Eight spin-polarized electrons on Haldane's sphere at 2l = 12 with V₁ repulsion

N = 8 spin-polarized electrons share the 13 orbitals of one Landau level on a sphere, a finite shell with l = 6. That is one flux quantum below the value 2l = 2 N − 3 of the Moore–Read ν = 1/2 state. With n_m the number of pairs of angular momentum 2l − m (m odd), and Haldane's pseudopotentials V_m as coefficients,
H = n₁.
Bound the ground-state energy E.

After allowing for any numerical error, bounds are rounded outwards (lower ones down, upper ones up), and the certificate's constant down. Gaps come from the printed numbers.

The 6 numbers n_m ≥ 0 sum to 28. Spread evenly over the pair states they give 8.25641, the mean energy of all 1,287 states. The occupations 0111100011110 of the L_z orbitals give E ≤ 6.54107. An unrestricted determinant (80 ms) gives E ≤ 6.38555. The best vector in 73 occupation states (20 ms) gives E ≤ 5.30770. Gaps to the best upper bound are given as shares of the 2.94871 gained below that mean.

Minimizing ⟨H⟩ over mean n_m, under conditions that every state obeys, bounds E from below. The rank-k density multipole has the square G_k = 8 + 2 Σ R_k(m) n_m ≥ 0, where the 6j symbol in R_k(m) = 13(−1)^m{6 6 12−m; 6 6 k} makes it a polynomial in x = (12 − m)(13 − m)/84 − 1: R₁ = x, R₂ = (84 x² + x − 28)/55. The five holes form h_m = n_m − (3/13) w_m ≥ 0 pairs in a channel of w_m states, so n₁ ≥ 69/13, n₃ ≥ 57/13, n₅ ≥ 45/13 and so on.
The G_k with k ≤ 1 leave the bound at the trivial 0.
With G₁ and G₂ alone, the minimum 1.53846 has n₁ = 20/13, n₃ = 20 and n₁₁ = 84/13, where R₂ ≈ 0, −0.500, 0.929 and G₁ = G₂ = 0. Dually, with rounded multipliers, every V_m ≥ 0.3405 + 1.1538 R₁ + 0.8462 R₂, and Σ R_k n_m ≥ −4, so E ≥ 28·0.3405 − 4·2.0000 ≥ 1.53400.
With G₁, …, G₃ alone, the minimum 3.38562 has n₁ ≈ 3.38562, n₃ = 140/9, n₇ ≈ 3.36 and n₉ = 154/27, where R₃ ≈ −0.393, −0.143, 0.325, −0.269 and G₁ = G₂ = G₃ = 0. Dually, again with rounded multipliers, every V_m ≥ 0.4990 + 1.1732 R₁ + 1.0425 R₂ + 0.4314 R₃, so E ≥ 28·0.4990 − 4·2.6471 ≥ 3.38360.
With G₁, …, G₆ alone, the minimum 3.42527 has n₁ ≈ 3.425279, n₃ ≈ 15.40, n₇ ≈ 4.21, n₉ ≈ 4.13 and n₁₁ ≈ 0.827, where R₆ ≈ −0.204, −0.166, 0.172, −0.455, 0.500 and G₁ = G₂ = G₃ = G₆ = 0.
With G₁, …, G₈ alone, the minimum 3.97802 has n₁ ≈ 3.978026, n₃ ≈ 12.41, n₅ ≈ 5.71, n₇ ≈ 0.924, n₉ ≈ 1.64 and n₁₁ ≈ 3.34, where R₈ ≈ −0.027, −0.305, −0.076, 0.178, −0.188, 0.143 and G₁ = G₂ = G₃ = G₇ = G₈ = 0.
Each row gives the bound, and the multipole that its minimum violates most, both from unrounded n_m.
conditions | E ≥ | gap | worst multipole | time
G_k, k ≤ 1 | 0.00000 | 180% | G₂ = −15 | <1 ms
G_k, k ≤ 2 | 1.53846 | 128% | G₇ = −12 | <1 ms
G_k, k ≤ 3 | 3.38562 | 65% | G₈ = −2.6 | <1 ms
G_k, k ≤ 4 | 3.38562 | 65% | G₈ = −2.6 | <1 ms
G_k, k ≤ 5 | 3.38562 | 65% | G₈ = −2.6 | <1 ms
G_k, k ≤ 6 | 3.42527 | 64% | G₇ = −4.9 | <1 ms
G_k, k ≤ 8 | 3.97802 | 45% | all ≥ 0 | 1 ms
all G_k, holes | 5.30769 | 0.00034% | all ≥ 0 | 2 ms

A rounded certificate for the full linear program subtracts
h₁
from H, leaving the constant 5.3076923 and pair energies ≥ 0.0000000. So E ≥ 0 + 5.3076923 ≥ 5.30769.

In all, 5.30769 ≤ E ≤ 5.30770.

The mean n_m at each optimum, and the structure factor from all the unrounded n_m (uncertified):
m | x | spread evenly | linear program | best trial
1 | 0.57 | 8.26 | 5.31 | 5.31
3 | 0.07 | 6.82 | 10.40 | 9.53
5 | −0.33 | 5.38 | 3.46 | 5.56
7 | −0.64 | 3.95 | 4.82 | 3.71
9 | −0.86 | 2.51 | 3.32 | 2.73
11 | −0.98 | 1.08 | 0.69 | 1.16
G_k/8 for k = 1, …, 12, linear program: 0, 0.19, 0.48, 0.88, 1.28, 0.28, 0, 0.19, 0.51, 0.56, 0.24, 0.40.
Best trial: 0.00, 0.11, 0.58, 1.05, 0.84, 0.43, 0.27, 0.21, 0.29, 0.42, 0.42, 0.38.

With the same H and other fluxes:
2l | E ≥ | E ≤
10 | 8.63636 | 8.63637
11 | 7.00000 | 7.00001
12 | 5.30769 | 5.30770
13 | 3.57142 | 4.60128
The cusp E(11) + E(13) − 2E(12) lies between −0.04398 and 0.98591, which leaves its sign open.